A particle in a polyiamond of 27 triangles

▲A ·· ▲B ▼C ▲D ·· ·· ··
▼E ▲F ▼G ▲H ▼I ▲J ▼K ··
▲L ▼M ▲N ▼O ▲P ▼Q ▲R ··
▼S ▲T ▼U ▲V ▼W ▲X ▼Y ▲Z
·· ·· ·· ▼a ·· ·· ·· ··

These equilateral triangles of side 1 are joined along their common edges. Bound the lowest eigenvalue λ₁ of the continuum −∇² with hard walls. Which corners limit the accuracy?

Bounds are rounded outwards (lower ones down, upper ones up), and the tabulated levels μ are rounded down. Gaps come from the printed bounds.

The area is 27√3/4, so Faber–Krahn gives λ₁ ≥ 1.554. Along the three lattice directions, chord lengths ℓ are at most (4, 4, 4) in F, G, H, I, J, M, N, O, P, Q, U, V and W; (4, 4, 2) in B, C, D, L, R, S, T, X and Y; (4, 4, 1) in E, K, Z and a. Each chord costs at least π²/ℓ², |∇ψ|² is 2/3 of the three squared derivatives' sum, and no triangle, listed or not, has a smaller Σ1/ℓ² than the first, so λ₁ ≥ (2π²/3)(1/16 + 1/16 + 1/16) ≥ 1.233.

Crouzeix–Raviart functions are linear on each triangle and match only at edge midpoints. Their lowest level μ obeys μu = 16u − 4s, where s sums u over the other edges of an edge's two triangles. By Collatz–Wielandt, the largest s/u for any positive u on the 32 inner edges bounds μ from below:

edge | u | s | s/u ≤
AE | 10 | 34 | 3.400
BC | 15 | 39 + 15 = 54 | 3.600
BG | 39 | 15 + 55 + 70 = 140 | 3.590
CD | 15 | 15 + 39 = 54 | 3.600
DI | 39 | 15 + 70 + 54 = 139 | 3.565
EF | 34 | 10 + 55 + 55 = 120 | 3.530
FG | 55 | 39 + 34 + 55 + 70 = 198 | 3.600
FM | 55 | 34 + 55 + 39 + 70 = 198 | 3.600
GH | 70 | 39 + 55 + 70 + 88 = 252 | 3.600
HI | 70 | 39 + 70 + 88 + 54 = 251 | 3.586
HO | 88 | 70 + 70 + 88 + 88 = 316 | 3.591
IJ | 54 | 39 + 70 + 30 + 54 = 193 | 3.575
JK | 30 | 54 + 54 = 108 | 3.600
JQ | 54 | 54 + 30 + 70 + 40 = 194 | 3.593
LM | 39 | 55 + 15 + 70 = 140 | 3.590
LS | 15 | 39 + 15 = 54 | 3.600
MN | 70 | 55 + 39 + 88 + 70 = 252 | 3.600
NO | 88 | 88 + 70 + 70 + 88 = 316 | 3.591
NU | 70 | 70 + 88 + 39 + 54 = 251 | 3.586
OP | 88 | 88 + 88 + 70 + 70 = 316 | 3.591
PQ | 70 | 54 + 88 + 70 + 40 = 252 | 3.600
PW | 70 | 88 + 70 + 54 + 40 = 252 | 3.600
QR | 40 | 54 + 70 + 20 = 144 | 3.600
RY | 20 | 40 + 20 + 12 = 72 | 3.600
ST | 15 | 15 + 39 = 54 | 3.600
TU | 39 | 70 + 15 + 54 = 139 | 3.565
UV | 54 | 70 + 39 + 54 + 30 = 193 | 3.575
VW | 54 | 70 + 54 + 30 + 40 = 194 | 3.593
Va | 30 | 54 + 54 = 108 | 3.600
WX | 40 | 70 + 54 + 20 = 144 | 3.600
XY | 20 | 20 + 40 + 12 = 72 | 3.600
YZ | 12 | 20 + 20 = 40 | 3.334

So μ ≥ 16 − 4×18/5 = 8/5, from BC, CD, FG, FM, GH, JK, LS, MN, PQ, PW, QR, RY, ST, Va, WX and XY. Liu's bound 1/λ₁ ≤ 1/μ + (0.1893h)² allows for what such functions miss on triangles of side h. With h = 1 it gives λ₁ ≥ 1.513. From above, take a continuous piecewise linear ψ with these values on the lattice with h = 1/2, where dots lie on the wall:

     ·       ·   ·   ·
   ·   ·   ·   4   4   ·
 ·   1   ·   8  10   8   ·   ·   ·
   ·   4  10  15  15  10   4   ·
     ·  10  17  20  17  10   ·
   ·   8  15  20  20  15   8   ·
 ·   4  10  15  17  15  11   5   ·
   ·   4   8  10  10   8   5   2   ·
     ·   ·   ·   4   ·   ·   ·   ·   ·
               ·   ·
                 ·

With Σψ² = 4889 and Σψψ′ = 12890 over neighbouring pairs, λ₁ ≤ 32(14667 − 12890)/(14667 + 12890) ≤ 2.064. On finer meshes, the same two methods give:

h | edges | μ | lower | upper | gap/upper | time
1/2 | 145 | 1.81718 | 1.788 | 2.055 | 13% | 9 ms
1/4 | 614 | 1.879 | 1.871 | 1.959 | 4.5% | 20 ms
1/8 | 2524 | 1.9016 | 1.899 | 1.930 | 1.6% | 40 ms
1/16 | 10232 | 1.90958 | 1.909 | 1.920 | 0.57% | 0.5 s (also bounding λ₂ to λ₅)

The finest mesh also proves λ₂ ≥ ρ = 4.63. For a normalized trial state u of energy Λ < ρ and a field σ with div σ = −Λu, let η² = ∫|σ − ∇u|². Lehmann–Goerisch gives 1/λ₁ ≤ 1/Λ + ρη²/(Λ²(ρ − Λ)).

degree | triangles | η² | lower | upper Λ | gap/upper | time
2 | 108 | 0.018 | 1.897 | 1.928 | 1.6% | 10 ms
4 | 108 | 0.0038 | 1.9101 | 1.91665 | 0.34% | 20 ms
2 | 228, graded | 0.0028 | 1.9120 | 1.9168 | 0.25% | 20 ms
4 | 348, graded | 1.92×10⁻⁵ | 1.914219 | 1.9142527 | 0.0018% | 60 ms

At a corner of angle θ, ψ grows as r to the power 180°/θ. With degree 4 and no grading, the small triangles that touch singular corners hold these shares of η²:

corner shared by | angle | exponent | share
ABEFG | 300° | 3/5 | 46.7%
EFLM | 240° | 3/4 | 11.0%
JKQR | 240° | 3/4 | 10.6%
VWXa | 240° | 3/4 | 10.6%
DIJK | 240° | 3/4 | 10.4%
TUVa | 240° | 3/4 | 10.3%
the other five together | – | – | 0.2%

The rest of the mesh holds 0.2%.